Weighted clusters for the SU(4) Heisenberg model on a 1/4-depleted square lattice, J = (1, 0.8, 0.5, 0.2)

SU(4) spins, each with four colours, sit on an infinite square lattice with 1/4 of its sites removed. Its 2D cell has six sites (A1, A2, B1, B2, C1, C2), and B2(−1,0) is B2 shifted by (−1,0) cells. Each cell's nine bonds form four symmetry classes:
class 1, J₁ = 1: A1–B2, A1–B2(−1,0), A2–B1, A2–B1(1,0) (making chains)
class 2, J₂ = 0.8: A1–C2(0,1), A2–C1 (making dimers)
class 3, J₃ = 0.5: C1–C2 (making dimers)
class 4, J₄ = 0.2: A1–B1, A2–B2 (making dimers)
H = Σ J Pᵢⱼ counts each bond once. Pᵢⱼ swaps two sites' colours. Bound the ground-state energy per site, e.

Bounds are rounded outwards (lower ones down, upper ones up). Gaps and percentages come from the printed numbers.

Let p₁, p₂, p₃, p₄ be the means of ⟨P⟩ over each class. Then e = (2/3)p₁ + (4/15)p₂ + (1/12)p₃ + (1/15)p₄. The contents of Young diagrams with at most four rows show p₁ ≥ −1 on a bond, p₂ ≥ −1 on a bond, p₃ ≥ −1 on a bond and 2p₁ + p₂ + p₄ ≥ −3 on a four-arm star (A1, B1, B2, B2(−1,0), C2(0,1)). Multiplying by 8/15, 0.2, 1/12 and 1/15 and summing gives e ≥ −1.0167.

Any state bounds e from above. These repeat a unit along the given cell vectors, perhaps with commuting or disjoint gates on top, so that interval arithmetic can evaluate them on the infinite lattice.
optimized unit | repeated by | e ≤
six unentangled spins | (1,0) (0,1) | 10⁻⁶
two 8-site and one 2-site cluster | (3,0) (1,1) | −0.5984
two 8-site and one 2-site cluster joined by six 2-site gates | (3,0) (1,1) | −0.6384

For Anderson's cluster bound, spread one cell's total couplings, 4 for p₁, 1.6 for p₂, 0.5 for p₃ and 0.4 for p₄, over the matching terms in a cluster, to make an operator W. Averaged over its symmetry copies, ⟨W⟩ = 6e in the ground state, so e ≥ λ/6 for its lowest eigenvalue λ. The weights can be tuned, and other terms added with weights that cancel over equivalent places, since neither changes that average. These are three of 16 clusters tried with tuned weights, each the best trade-off of bound and simplicity in its size range, except II, picked as a weaker contrast:
I, A1 with its four neighbours and three further sites: A1, B1, C2(0,1), C1(0,1), B2, B2(−1,0), A1(1,0), A1(−1,0)
II, C1 with its two neighbours and five further sites: C1, A2, C2, A1(0,−1), B2, B1(0,−1), A1, A1(1,0)
III, A1 with its four neighbours and five further sites: A1, B1, C2(0,1), C1(0,1), B2, B2(−1,0), A1(1,0), A1(−1,0), C2(1,1), C2(−1,1)

The table has certified lower bounds on e, with the number of free weights in brackets. The gap is from a row's best bound to the best trial state's energy, relative to 0.9092, that state's depth below the infinite-temperature energy 13/48.
cluster | sites | bonds by class | equal weights | tuned weights | added pair terms | added three-site terms | gap | seconds
I | 8 | 4+1+1+1 | −0.8117 | −0.7827 (1) | none free | none free | 16% | 0.4
II | 8 | 2+2+1+2 | −1.0269 | −1.0111 (2) | −1.0101 (6) | −1.0087 (16) | 41% | 0.6
III | 10 | 4+3+1+1 | −0.8326 | −0.7759 (2) | −0.7708 (4) | not run | 15% | 4
On III, tuned weights close 29% of the gap from −0.8326 and added pair terms 2.6%.

Number the sites of III from 1 to 10. Each row's terms share its weight evenly.
for | terms | equal weight | mean in a ground state of that W | tuned weight
p₁ | 1–5, 1–6 | 2 | −0.615 | 2.66
p₁ | 5–7, 6–8 | 2 | −0.917 | 1.34
p₂ | 1–3 | 8/15 | −0.408 | 1.33
p₂ | 7–9, 8–10 | 16/15 | −0.965 | 0.27
p₃ | 3–4 | 0.5 | −0.931 | 0.5
p₄ | 1–2 | 0.4 | −0.547 | 0.4
Equal weights let p₁ be −0.917 on 5–7 but −0.615 on the equivalent 1–5. Tuning gives these two terms the weights 0.67 and 1.3, and both means become −0.739 in a mixture of the tuned W's lowest states. For the Young diagrams [4,3,2,1], [4,2,2,2], [3,3,3,1], [3,3,2,2], [5,2,2,1], W's lowest levels are −4.6551, −4.6549, −4.6400, −4.6357, −4.5477, and no other sector goes below the least of them. With these rounded weights, interval Cholesky factorization proves W ≥ −4.6551, so e ≥ −0.7759.

That optimum still tells apart operators that the lattice makes equivalent. Added terms equalize the set below, the best of up to four tried, using one of the two further free weights.
added terms | mean beforehand | weight
P on 3–5, 3–6 | −0.466 | −0.2
P on 5–9, 6–10 | −0.257 | 0.2
The six earlier weights are now 2.9, 1.1, 1.6, 0, 0.5, 0.4. With this rounding, W ≥ −4.6260, so e ≥ −0.7710, a gain of 0.0049. The table's −0.7708 comes from a separate certificate, with all four free weights tuned to seven decimals.

The best lower bound is the table's entry for III with added pair terms, whose certificate isn't printed. So −0.7708 ≤ e ≤ −0.6384, which is 0.6384 to 0.7708 below the unentangled state's 0.
uncertified mean | optimum of cluster III | best trial state | difference × coefficient in e
p₁ | −0.7403 | −0.6546 | 0.0571
p₂ | −0.8012 | −0.7191 | 0.0219
p₃ | −0.7171 | −0.3130 | 0.0337
p₄ | −0.0561 | 0.2363 | 0.0195
The last column adds up to 0.1322, which differs from cluster III's gap of 0.1324 owing to rounding.

Retuning cluster I, without added terms, at other values of J₂ gives these bounds, beside its uncertified means:
J₂ | e ≥ | p₁ | p₂ | p₃ | p₄
0.2 | −0.6777 | −0.87 | −0.06 | −0.98 | −0.20
0.4 | −0.6915 | −0.84 | −0.35 | −0.91 | −0.15
0.6 | −0.7238 | −0.78 | −0.67 | −0.77 | −0.07
1 | −0.8457 | −0.74 | −0.95 | −0.43 | −0.03
1.2 | −0.9098 | −0.73 | −0.97 | −0.38 | −0.02
1.6 | −1.0399 | −0.73 | −0.98 | −0.31 | −0.02
Used as a trial state at another J₂, the original ground state has energy e + ((1/3)p₂)(J₂ − 0.8), which can't be below that row's bound. Since e ≤ −0.6384, J₂ = 0.2 gives p₂ ≤ (−0.6777 + 0.6384)/(−0.2) ≤ 0.197.